16 bosons on Haldane's sphere at 2l = 7 with Coulomb repulsion

N = 16 bosons share the 8 orbitals of one Landau level on a sphere, a finite shell with l = 7/2. That is one flux quantum above the value 2l = (1/2) N − 2 of the Read–Rezayi ν = 2 state. With n_m the number of pairs of angular momentum 2l − m (m even), and Haldane's pseudopotentials V_m as coefficients,
H = 1.0012 n₀ + 0.4028 n₂ + 0.3187 n₄ + 0.29 n₆.
These are the rounded values for 1/r (in units of e²/εℓ) in the n = 0 Landau level, with r the chord in magnetic lengths ℓ and radius √(7/2). There is no neutralizing background. Bound the ground-state energy E.

Bounds are rounded outwards (lower ones down, upper ones up), and the certificate's constant down. Gaps come from the printed numbers.

The 4 numbers n_m ≥ 0 sum to 120. Spread evenly over the pair states they give 75.17, the mean energy of all 245,157 states. The occupations 40009003 of the L_z orbitals give E ≤ 64.00. An unrestricted condensate (30 ms) gives E ≤ 65.73. The best vector in 6,375 occupation states (0.1 s) gives E ≤ 61.07. Gaps to the best upper bound are given as shares of the 14.10 gained below that mean.

Minimizing ⟨H⟩ over mean n_m, under conditions that every state obeys, bounds E from below. The rank-k density multipole has the square G_k = 16 + 2 Σ R_k(m) n_m ≥ 0, where the 6j symbol in R_k(m) = 8(−1)^m{7/2 7/2 7−m; 7/2 7/2 k} makes it a polynomial in x = (7 − m)(8 − m)/31.5 − 1: R₁ = x, R₂ = (63 x² + 2 x − 21)/40.
With G₁ alone, the minimum 47.99 has n₂ = 116 and n₄ = 4, where R₁ ≈ −0.048, −0.619 and G₁ = 0. Dually, with rounded multipliers, every V_m ≥ 0.4098 + 0.1472 R₁, and Σ R_k n_m ≥ −8, so E ≥ 120·0.4098 − 8·0.1472 ≥ 47.99.
With G₁ and G₂ alone, the minimum 59.43 has n₀ = 300/13, n₂ = 948/13 and n₆ = 24, where R₂ ≈ 0.467, −0.524, 0.810 and G₁ = G₂ = 0. Dually, again with rounded multipliers, every V_m ≥ 0.5406 + 0.4592 R₁ + 0.2215 R₂, so E ≥ 120·0.5406 − 8·0.6807 ≥ 59.42.
With G₁, …, G₃ alone, the minimum 59.63 has n₀ ≈ 23.57, n₂ = 918/13, n₄ = 42/11 and n₆ = 22, where R₃ ≈ 0.212, −0.013, 0.403, −0.619 and G₁ = G₂ = G₃ = 0.
Each row gives the bound, and the multipole that its minimum violates most, both from unrounded n_m.
conditions | E ≥ | gap | worst multipole | time
G_k, k ≤ 1 | 47.99 | 93% | G₂ = −105 | <1 ms
G_k, k ≤ 2 | 59.43 | 12% | G₃ = −5.8 | <1 ms
G_k, k ≤ 3 | 59.63 | 10% | all ≥ 0 | <1 ms
Onsager's choice, subtracting the potential's own multipole expansion, gives 57.53 (gap 25%).

A rounded certificate for the full linear program subtracts
0.214 G₁ + 0.116 G₂ + 0.034 G₃
from H, leaving the constant −5.82400 and pair energies ≥ 0.54511. So E ≥ 120·0.54511 − 5.82400 ≥ 59.58. The best trial state's excess of 1.49 over that sits, by unrounded values, in G₃ (51%), G₂ (40%) and G₁ (6%), with the other 3% in smaller terms. The unrounded certificate, which isn't printed, proves the stronger 59.63.

In all, 59.63 ≤ E ≤ 61.07, with the lower bound from the unrounded certificate.

The mean n_m at each optimum, and the structure factor from all the unrounded n_m (uncertified):
m | x | spread evenly | linear program | best trial
0 | 0.78 | 50.00 | 23.57 | 26.77
2 | −0.05 | 36.67 | 70.62 | 59.31
4 | −0.62 | 23.33 | 3.82 | 18.80
6 | −0.94 | 10.00 | 22.00 | 15.13
G_k/16 for k = 1, …, 7, linear program: 0, 0, 0, 5.94, 4.11, 1.43, 3.38.
Best trial: 0.02, 0.32, 1.39, 4.20, 3.62, 2.50, 3.09.

Adding ⟨H⟩ ≤ 61.07 and extremizing each quantity proves that every ground state has 23.56 ≤ ⟨n₀⟩ ≤ 27.13, 53.84 ≤ ⟨n₂⟩ ≤ 71.25, 45.70 ≤ ⟨G₄⟩ ≤ 97.17 and G₁ ≤ 6.70. As L(L + 1) = 15.75 G₁, its angular momentum is L ≤ 9, out of a possible 56.